Weighted clusters for the mixed-spin (1, 1/2) Heisenberg model on a partly triangle-decorated prismatic pentagonal lattice, J = (0.3, 1, 0.2, 0.8)

Spins 1 (A sites) and 1/2 (B and C sites) sit on the infinite prismatic pentagonal lattice with an extra site joined to both ends of each bond of one kind. Its 2D cell has four sites (A, B1, B2, C), and B2(−1,0) is B2 shifted by (−1,0) cells. Each cell's seven bonds form four symmetry classes:
class 1, J₁ = 0.3: B1–B2, B1–B2(−1,0) (original bonds, making chains)
class 2, J₂ = 1: A–B1, A–B2(0,−1) (original bonds, making three-site paths)
class 3, J₃ = 0.2: A–A(1,0) (original bonds, making chains)
class 4, J₄ = 0.8: A–C, A–C(1,0) (making chains)
H = Σ J Sᵢ·Sⱼ counts each bond once, with ħ = 1. Bound the ground-state energy per site, e.

Bounds are rounded outwards (lower ones down, upper ones up). Gaps and percentages come from the printed numbers.

Let c₁, c₂, c₃, c₄ be the means of ⟨S·S⟩ over each class. Then e = 0.15 c₁ + 0.5 c₂ + 0.05 c₃ + 0.4 c₄. Adding angular momenta shows 2c₁ + c₂ ≥ −3/2 on a three-arm star (B1, B2, B2(−1,0), A), 2c₂ + 2c₄ ≥ −3 on a four-arm star (A, B1, C, B2(0,−1), C(1,0)), 2c₂ + 2c₃ ≥ −4 on a four-arm star (A, B1, B2(0,−1), A(1,0), A(−1,0)) and 2c₂ + 2c₃ + 2c₄ ≥ −5 on a six-arm star (A, B1, C, B2(0,−1), C(1,0), A(1,0), A(−1,0)). Multiplying by 0.075, 0.1875, 0.0125 and 0.0125 and summing gives e ≥ −0.7875.

Any state bounds e from above. These repeat a unit along the given cell vectors, perhaps with commuting or disjoint gates on top, so that interval arithmetic can evaluate them on the infinite lattice.
optimized unit | repeated by | e ≤
eight unentangled spins | (1,0) (1,−2) | −0.4375 + 10⁻⁶
eight spins with 14 commuting gates exp(−iθSᶻSᶻ), one a bond, in local axes | (1,0) (1,−2) | −0.6046
two 12-site clusters | (3,0) (1,−2) | −0.6405
two 8-site clusters joined by two 4-site and two 3-site gates | (2,0) (0,2) | −0.6525

For Anderson's cluster bound, spread one cell's total couplings, 0.6 for c₁, 2 for c₂, 0.2 for c₃ and 1.6 for c₄, over the matching terms in a cluster, to make an operator W. Averaged over its symmetry copies, ⟨W⟩ = 4e in the ground state, so e ≥ λ/4 for its lowest eigenvalue λ. The weights can be tuned, and other terms added with weights that cancel over equivalent places, since neither changes that average. These are five of 34 clusters tried with tuned weights, each the best trade-off of bound and simplicity in its size range, except IV, picked as a weaker contrast:
I, a class-4 bond with four of its five neighbours and two further sites: A, C, A(−1,0), C(1,0), B1, B2(0,−1), B1(0,−1), B2(−1,0)
II, A with its six neighbours and two further sites: A, B1, B2(0,−1), C, C(1,0), A(1,0), A(−1,0), B1(0,−1), B1(1,−1)
III, A with its six neighbours and four further sites: A, C, C(1,0), A(1,0), A(−1,0), B1, B2(0,−1), B2, B1(0,−1), B2(−1,0), B1(1,−1)
IV, a class-3 bond with six of its nine neighbours and four further sites: A, A(1,0), C, C(2,0), B1, B1(1,0), B2(0,−1), B2(1,−1), B1(0,−1), B2(1,0), B2(−1,0), B1(2,−1)
V, A with its six neighbours and six further sites: A, C, C(1,0), A(1,0), A(−1,0), B1, B2(0,−1), C(−1,0), C(2,0), B2, B1(0,−1), B2(−1,0), B1(1,−1)

The table has certified lower bounds on e, with the number of free weights in brackets. The gap is from a row's best bound to the best trial state's energy, relative to that energy's magnitude, 0.6525.
cluster | sites | bonds by class | equal weights | tuned weights | added pair terms | added four-site terms | gap | seconds
I | 8 | 2+2+1+3 | −0.7254 | −0.6941 (2) | −0.6896 (4) | −0.6880 (10) | 5.4% | 0.3
II | 9 | 2+2+2+4 | −0.7276 | −0.6833 (2) | −0.6826 (5) | −0.6823 (26) | 4.6% | 0.6
III | 11 | 4+2+2+4 | −0.7231 | −0.6761 (1) | −0.6747 (2) | −0.6742 (5) | 3.3% | 1
IV | 12 | 4+4+1+2 | −0.8252 | none free | none free | none free | 26% | 0.2
V | 13 | 4+2+2+6 | −0.7786 | −0.6761 (2) | −0.6745 (6) | not run | 3.4% | 4
On III, tuned weights close 67% of the gap from −0.7231, added pair terms 2.0% and added four-site terms 0.71%. The 11 sites of III beat the 12 of IV by 0.151.

Number the sites of III from 1 to 11. Each row's terms share its weight evenly.
for | terms | equal weight | mean in a ground state of that W | tuned weight
c₁ | 6–8, 6–10, 7–9, 7–11 | 0.6 | −0.107 | 0.6
c₂ | 1–6, 1–7 | 2 | −0.960 | 2
c₃ | 1–4, 1–5 | 0.2 | 0.349 | 0.2
c₄ | 1–2, 1–3 | 0.8 | −0.266 | 1.26
c₄ | 2–5, 3–4 | 0.8 | −0.956 | 0.34
Equal weights let c₄ be −0.956 on 2–5 but −0.266 on the equivalent 1–2. Tuning gives these two terms the weights 0.17 and 0.63, and both means become −0.610 in a mixture of the tuned W's lowest states. For total Sᶻ = 1, 2, 3, 4, 5, W's lowest levels are −2.7043, −2.7043, −2.7043, −2.5314, −2.3451, and no other sector goes below the least of them. With these rounded weights, interval Cholesky factorization proves W ≥ −2.7043, so e ≥ −0.6761.

That optimum still tells apart operators that the lattice makes equivalent. Added terms equalize the set below.
added terms | mean beforehand | weight
S·S on 1–8, 1–9, 1–10, 1–11 | 0.313 | −0.038
S·S on 4–8, 4–11, 5–9, 5–10 | 0.478 | 0.038
The five earlier weights are now 0.6, 2, 0.2, 1.24, 0.36. With this rounding, W ≥ −2.6988, so e ≥ −0.6747, a gain of 0.0014.

The best lower bound is the table's entry for III with added four-site terms, whose certificate isn't printed. So −0.6742 ≤ e ≤ −0.6525, which is 0.2150 to 0.2367 below the unentangled state's −0.4375. Diagonalizing 16 sites with periods (3,−1) (1,1) gives an uncertified −0.6372, which the upper bound rules out for the infinite lattice.
uncertified mean | optimum of cluster III | best trial state | difference × coefficient in e
c₁ | −0.2372 | −0.1361 | 0.0152
c₂ | −0.8416 | −0.8431 | −0.0008
c₃ | 0.4059 | 0.3696 | −0.0018
c₄ | −0.5953 | −0.5725 | 0.0091
The last column adds up to 0.0217, which is cluster III's gap.

Retuning cluster III, without added terms, at other values of J₄ gives these bounds, beside its uncertified means:
J₄ | e ≥ | c₁ | c₂ | c₃ | c₄
0.2 | −0.5420 | −0.18 | −0.94 | −0.46 | −0.24
0.4 | −0.5733 | −0.21 | −0.91 | −0.21 | −0.38
0.6 | −0.6180 | −0.22 | −0.87 | 0.27 | −0.54
1 | −0.7391 | −0.25 | −0.81 | 0.57 | −0.65
1.2 | −0.8050 | −0.25 | −0.80 | 0.63 | −0.67
1.6 | −0.9414 | −0.24 | −0.77 | 0.71 | −0.69
Used as a trial state at another J₄, the original ground state has energy e + (0.5 c₄)(J₄ − 0.8), which can't be below that row's bound. Since e ≤ −0.6525, J₄ = 1.6 gives c₄ ≥ (−0.9414 + 0.6525)/0.4 ≥ −0.723 and J₄ = 0.4 gives c₄ ≤ (−0.5733 + 0.6525)/(−0.2) ≤ −0.396.